Random pinning in a harmonic Union Jack lattice: the zero-point energy

Atoms of mass 1 (A) and 2 (B) on the infinite Union Jack lattice (a square lattice of A sites, with a B site in every square joined to its corners) have one displacement x each. An A site (1/2 of all) has 4 square bonds and 4 diagonal bonds, and a B site has 4 diagonal bonds. A bond costs ½K(x_i − x_j)², with K = 4 (square) and 1 (diagonal), and each site has a tether 2x². Independently, with probability 1/2, each tether has its stiffness multiplied by 16.
Bound the quantum ground-state energy per atom, e, with ħ = 1.

Bounds and ranges, including those in percent, are rounded outwards (lower ends down, upper ends up). Gaps and other percentages come from the printed bounds.

Let ξ = 1 or 16 be the factor on a tether's stiffness, so that ξ_k = ⟨ξᵏ⟩ = 17/2, 257/2, 4097/2, 65537/2. With D the force-constant matrix in mass-weighted coordinates, e = ½ tr √D per atom. This is 1.700222 to 1.700223 if every ξ = 1, and 3.746071 to 3.746072 if every ξ = 16. It is jointly concave in the ξ's and, as a trace norm, jointly convex in their square roots. By Jensen's inequality, the uniform crystal with ξ = 17/2 gives e ≤ 2.921, and that with ξ = 25/4 = ⟨√ξ⟩² gives e ≥ 2.621. Raising one ξ lowers D^(−1/2), and with it the slope of e in any other, so e is also concave in the probability. Two pure domains thus give e ≥ 1/2 × 1.700222 + 1/2 × 3.746071 ≥ 2.723.

At most μ₀ = 1 mode per atom can have ω > 0. The moments μ_k = tr Dᵏ per atom are sums over closed walks on the atoms. Staying has the weight (20 + 4ξ)/m on A and (4 + 4ξ)/m on B, and stepping along a bond −K/m. Using one tether j times brings a factor ξ_j:
μ₁ = 11 + 3ξ₁ = 73/2
μ₂ = 236 + 84ξ₁ + 10ξ₂ = 2235
μ₃ = 5966 + 2814ξ₁ + 492ξ₂ + 36ξ₃ = 166853
μ₄ = 162241 + 95296ξ₁ + 21376ξ₂ + 1056ξ₁² + 2592ξ₃ + 136ξ₄ = 13561597

Now 2e sums ω over the modes, and μ_k sums ω²ᵏ. By Hölder's inequality, e ≤ ½√(μ₀μ₁) ≤ 3.0208 and e ≥ ½√(μ₁³/μ₂) ≥ 2.3322. Polynomials that are nonnegative for ω ≥ 0 and have no odd power beyond ω, summed over the modes, do better:
(ω − 4)²(ω − 9)²(ω² + 26ω + 205) = ω⁶ − 230ω⁴ + 26365ω² − 158184ω + 265680 ≥ 0, so 316368e ≤ 265680μ₀ + 26365μ₁ − 230μ₂ + μ₃, or e ≤ 2.7842.
ω(ω − 5)²(ω − 9)²(241ω³ + 6748ω² + 66901ω + 246960) = 241ω⁸ − 53117ω⁶ + 4204351ω⁴ − 175695075ω² + 500094000ω ≥ 0, so 1000188000e ≥ 175695075μ₁ − 4204351μ₂ + 53117μ₃ − 241μ₄, or e ≥ 2.6100.

Such polynomials with n double roots need the moments up to μ_2n, and the best roots are Gauss nodes. The moments are exact, from an expansion in the fluctuations of ξ with the listed number of terms.
n | μ_2n/μ_(2n−1) | terms | e ≥ | e ≤ | gap/upper bound | seconds from n − 1 to n
2 | 81.3 | 72 | 2.614 | 2.784 | 6.1% | 0.002
3 | 85.7 | 276 | 2.657 | 2.737 | 2.9% | 0.004
4 | 87.0 | 1000 | 2.7016 | 2.7290 | 1.0% | 0.005
5 | 87.7 | 3520 | 2.7172 | 2.7269 | 0.36% | 0.02
6 | 88.3 | 12106 | 2.72517 | 2.72659 | 0.052% | 0.07
8 | 89.4 | 136508 | 2.726461 | 2.726525 | 0.0023% | 0.8
10 | 90.4 | 1485248 | 2.726512 | 2.726522 | 0.00037% | 21
In all, 2.726512 ≤ e ≤ 2.726522.

The random mixture lies 0.123% to 0.124% above two pure domains. At other probabilities, with n = 9:
probability | μ₁ | μ₂ | e ≥ | e ≤ | excess over domains
0.1 | 18.5 | 711 | 1.906028 | 1.906155 | 0.064% to 0.071%
0.25 | 25.25 | 1282.5 | 2.214308 | 2.214370 | 0.118% to 0.122%
0.75 | 47.75 | 3187.5 | 3.237010 | 3.237018 | 0.074% to 0.075%
0.9 | 54.5 | 3759 | 3.542610 | 3.542612 | 0.031% to 0.032%